Heisenberg triangular-lattice fragment of seven spins with a staggered mode

With Pauli matrices X, Y, Z, and no cut-off on the quanta, whose energy is the unit,
H = h + a†a + gV(a + a†), g = 0.3,
h = 0.5(X₁X₂ + Y₁Y₂ + Z₁Z₂ + X₂X₃ + Y₂Y₃ + Z₂Z₃ + X₃X₄ + Y₃Y₄ + Z₃Z₄ + X₄X₅ + Y₄Y₅ + Z₄Z₅ + X₄X₇ + Y₄Y₇ + Z₄Z₇ + X₅X₆ + Y₅Y₆ + Z₅Z₆ + X₅X₇ + Y₅Y₇ + Z₅Z₇ + X₆X₇ + Y₆Y₇ + Z₆Z₇),
V = Z₁ − Z₂ + Z₃ − Z₄ + Z₅ − Z₆ + Z₇.
Enclose the lowest energy E.

Bounds are rounded outwards (lower ones down, upper ones up). Gaps come from the printed numbers.

h has the lowest level −5.791. With |A|² = A†A, dropping |a + gV|² leaves h − 0.09V² ≥ −8.633, where
V² = 7 − 2(Z₁Z₂ − Z₁Z₃ + Z₁Z₄ − Z₁Z₅ + Z₁Z₆ − Z₁Z₇ + Z₂Z₃ − Z₂Z₄ + Z₂Z₅ − Z₂Z₆ + Z₂Z₇ + Z₃Z₄ − Z₃Z₅ + Z₃Z₆ − Z₃Z₇ + Z₄Z₅ − Z₄Z₆ + Z₄Z₇ + Z₅Z₆ − Z₅Z₇ + Z₆Z₇).
The bound ignores the commutators
C = [h, V] = 2i(X₁Y₂ − Y₁X₂ − X₂Y₃ + Y₂X₃ + X₃Y₄ − Y₃X₄ − X₄Y₅ + Y₄X₅ − X₄Y₇ + Y₄X₇ + X₅Y₆ − Y₅X₆ − X₆Y₇ + Y₆X₇),
D = [V, C] = −8(X₁X₂ + Y₁Y₂ + X₂X₃ + Y₂Y₃ + X₃X₄ + Y₃Y₄ + X₄X₅ + Y₄Y₅ + X₄X₇ + Y₄Y₇ + X₅X₆ + Y₅Y₆ + X₆X₇ + Y₆Y₇),
C†C = 56 − 8(Z₁Z₂ − X₁X₃ − Y₁Y₃ + Z₂Z₃ − X₂X₄ − Y₂Y₄ + Z₃Z₄ − X₃X₅ − Y₃Y₅ − X₃X₇ − Y₃Y₇ + Z₄Z₅ + Z₄Z₇ + Z₅Z₆ + Z₆Z₇) + 16(X₄X₆ + Y₄Y₆ + X₅X₇ + Y₅Y₇) + 8(X₁Y₂X₃Y₄ − X₁Y₂Y₃X₄ − Y₁X₂X₃Y₄ + Y₁X₂Y₃X₄ − X₁Y₂X₄Y₅ + X₁Y₂Y₄X₅ + Y₁X₂X₄Y₅ − Y₁X₂Y₄X₅ − X₁Y₂X₄Y₇ + X₁Y₂Y₄X₇ + Y₁X₂X₄Y₇ − Y₁X₂Y₄X₇ + X₁Y₂X₅Y₆ − X₁Y₂Y₅X₆ − Y₁X₂X₅Y₆ + Y₁X₂Y₅X₆ − X₁Y₂X₆Y₇ + X₁Y₂Y₆X₇ + Y₁X₂X₆Y₇ − Y₁X₂Y₆X₇ + X₂Y₃X₄Y₅ − X₂Y₃Y₄X₅ − Y₂X₃X₄Y₅ + Y₂X₃Y₄X₅ + X₂Y₃X₄Y₇ − X₂Y₃Y₄X₇ − Y₂X₃X₄Y₇ + Y₂X₃Y₄X₇ − X₂Y₃X₅Y₆ + X₂Y₃Y₅X₆ + Y₂X₃X₅Y₆ − Y₂X₃Y₅X₆ + X₂Y₃X₆Y₇ − X₂Y₃Y₆X₇ − Y₂X₃X₆Y₇ + Y₂X₃Y₆X₇ + X₃Y₄X₅Y₆ − X₃Y₄Y₅X₆ − Y₃X₄X₅Y₆ + Y₃X₄Y₅X₆ − X₃Y₄X₆Y₇ + X₃Y₄Y₆X₇ + Y₃X₄X₆Y₇ − Y₃X₄Y₆X₇ − X₄X₅Y₆Y₇ − X₄Y₅Y₆X₇ − Y₄X₅X₆Y₇ − Y₄Y₅X₆X₇) + 16(X₄Y₅X₆Y₇ + Y₄X₅Y₆X₇).

Eigenstates have ⟨[H, Va]⟩ = ⟨(C − V)a − gV²⟩ = 0. Adding cg times this and its adjoint turns the square into |a + g(1 − c)V − gcC|², and leaves h − g²[(1 + c²)V² − c(1 − c)D + c²C†C]. Its lowest level, a lower bound on E for any c, is at least −8.543 at c = 0.03, −8.501 at 0.05, −8.462 at 0.1, −8.519 at 0.15 and −8.682 at 0.2 (near the best of eleven values tried, 50 ms in all). For c = 0.1 the operator is
h − 0.0909V² + 0.0081D − 0.0009C†C.

The adiabatic bound works with the coordinate q = (a + a†)/2 instead. The zero-point energy of an oscillator of frequency κ gives a†a ≥ (1 − κ²)q² − (1 − κ)/2, and what is left can be minimized at each q. The lowest level of h + 0.6qV is concave in q, so it lies above its chords, and its slope is at most 4.2 in size. At q = 0, ±0.4, …, ±2.8 it is at least −5.791, −6.689, −7.934, −9.337, −10.823, −12.36, −13.93, −15.523. With κ = 0.05 the worst piece is −4.675 − 3.8425q + 0.9975q² − 0.475, at q ≈ 1.926, so E ≥ −8.851. A finer and wider grid gives −8.848 at κ = 0.05, and a coherent state at q = 1.9 gives E ≤ −8.362.

Ritz gives −6.586 with 1 quantum, −7.180 with 2, −7.887 with 4, −8.341 with 8 and −8.3896935 with 16. From below, E ≥ x if every 128×128 pivot Fₙ = h + n − x − (n + 1)g²VFₙ₊₁⁻¹V is positive, where a completed square shows Fₙ ≥ n/2 for large n. With that and Ritz at 34 quanta, E is in [−8.3897026, −8.3897024] (0.3 s). Relative to the shift from h's level (≈ 2.60) the gaps are 9.4% (square), 2.8% (commutator) and 18% (adiabatic).

uncertified means | h | V² | D | C†C
lowest level at c = 0 | −5.00 | 40.33 | 39.31 | 91.66
at c = 0.1 | −4.76 | 42.66 | 33.55 | 100.26
Ritz state, with ⟨a†a⟩ ≈ 3.7 | −4.64 | 43.40 | 31.00 | 109.20

As g varies, with the lower bounds on the left:
g | square | commutator (c) | adiabatic (κ) | E | coherent state
0.075 | −5.911 | −5.875 (0.2) | −6.034 (0.75) | [−5.856, −5.855] | −5.832
0.15 | −6.317 | −6.197 (0.2) | −6.452 (0.35) | [−6.128, −6.127] | −6.062
0.225 | −7.163 | −6.982 (0.15) | −7.309 (0.15) | [−6.892, −6.891] | −6.843
0.3 | −8.633 | −8.462 (0.1) | −8.848 (0.05) | [−8.390, −8.389] | −8.362
0.45 | −13.603 | −13.488 (0.05) | −13.935 (0.05) | [−13.445, −13.444] | −13.433
0.6 | −21.061 | −20.983 (0.03) | −21.452 (0) | [−20.956, −20.955] | −20.944